Local energies of the XZ chain in a field

Each site n ∈ ℤ has a spin ½, with Pauli matrices Xₙ, Yₙ, Zₙ, and

H = Σₙ [−XₙXₙ₊₁ + 1.5 ZₙZₙ₊₁ − 0.5 Zₙ].

Bound the ground-state energy per site, e, by Barta's inequality with Jastrow functions.

Bounds are rounded outwards (lower ones down, upper ones and ⟨H⟩ up), but a fraction's decimal after ≈ is rounded to the nearest. Gaps come from the printed bounds.

No off-diagonal element in the z basis is positive. The ground state is then nonnegative, so for any ψ > 0, e is an average of the local energy Hψ/ψ per site over configurations, and at least its minimum.

For ψ = 1 the local energy is 0 on the repeated pattern ↑, 1 on ↓, −2.5 on ↑↓, −5/3 on ↑↑↓ and −4/3 on ↑↓↓, and a search of all patterns finds nothing lower than −2.5.

For ψ = Πₙ u^((1/2) Zₙ) v^((1/2) ZₙZₙ₊₁), lowering Zₙ and lowering Zₙ₊₁ multiplies ψ by u⁻² v^(−Zₙ₋₁ − Zₙ₊₂); lowering Zₙ and raising Zₙ₊₁, by v^(−Zₙ₋₁ + Zₙ₊₂) (with the values before the move).

pattern | local energy | at u = 10/9, v = 4/7
↑ | 1 − u⁻²v⁻² | −1.4806
↓ | 2 − u²v⁻² | −1.7809
↑↓ | −1.5 − v² | −1.8265
↑↑↓ | −4/3 − (1/3)u⁻²v² | −1.4215
↑↑↓↓ | −0.25(u⁻²v² + u²v²) − 0.5v⁻² | −1.6982

Each piece of the local energy depends on at most four consecutive spins, so a configuration is a path through overlapping words, and the lowest is a cycle. The table shows a few, including the lowest from a search of them all, the pattern ↑↓, so e ≥ −179/98 ≈ −1.8265.

A matrix-product state of bond dimension 32 gives e ≤ −1.672. Each row below optimizes one factor for every product of z components of its type. The factors printed above were simplified, so a row of the same type can do better. A gap is the distance to −1.672 as a fraction of |e| ≈ 1.672.

products | factors | e ≥ | gap | some lowest patterns | ⟨H⟩ in ψ | time
one site | 1 | −2.5 | 50% | ↑↓ | −0.99999 | 0.01 s
pairs, distance ≤ 1 | 2 | −1.80601 | 8.0% | ↑, ↓, ↑↓ | −1.523 | 0.01 s
pairs, distance ≤ 2 | 3 | −1.804 | 7.9% | ↑, ↓, ↑↓ | −1.524 | 0.01 s
pairs, distance ≤ 3 | 4 | −1.761 | 5.3% | ↑, ↓, ↑↓ | −1.504 | 0.02 s
pairs, distance ≤ 4 | 5 | −1.728 | 3.3% | ↑↓, ↑↑↓↓↑↓, ↑↑↓↑↓↑↑↓↓ | −1.544 | 0.04 s
pairs, distance ≤ 5 | 6 | −1.722 | 3.0% | ↑, ↑↓, ↑↑↓↓↑↓ | −1.544 | 0.07 s
pairs, distance ≤ 6 | 7 | −1.717 | 2.7% | ↑, ↑↓, ↑↑↓↑↓ | not computed | 0.3 s
degree ≤ 4, distance ≤ 4 | 15 | −1.716 | 2.6% | ↑↓, ↑↑↑↑↑↓, ↑↑↑↓↓↓ | −1.592 | 0.2 s
degree ≤ 4, distance ≤ 5 | 26 | −1.695 | 1.4% | ↑↓, ↑↑↓↓, ↑↓↓↓↓ | −1.601 | 0.5 s

So local energies and that state give −1.695 ≤ e ≤ −1.672. The lower bound comes from the optimized factors of the row “degree ≤ 4, distance ≤ 5”, by a separate certificate that is not printed. For comparison, locally translation-invariant density matrices on seven spins give e ≥ −1.691 (0.5 s), a gap of 0.019, which is 1.2 times narrower than the 0.023 of local energies. Altogether, with those density matrices, −1.691 ≤ e ≤ −1.672.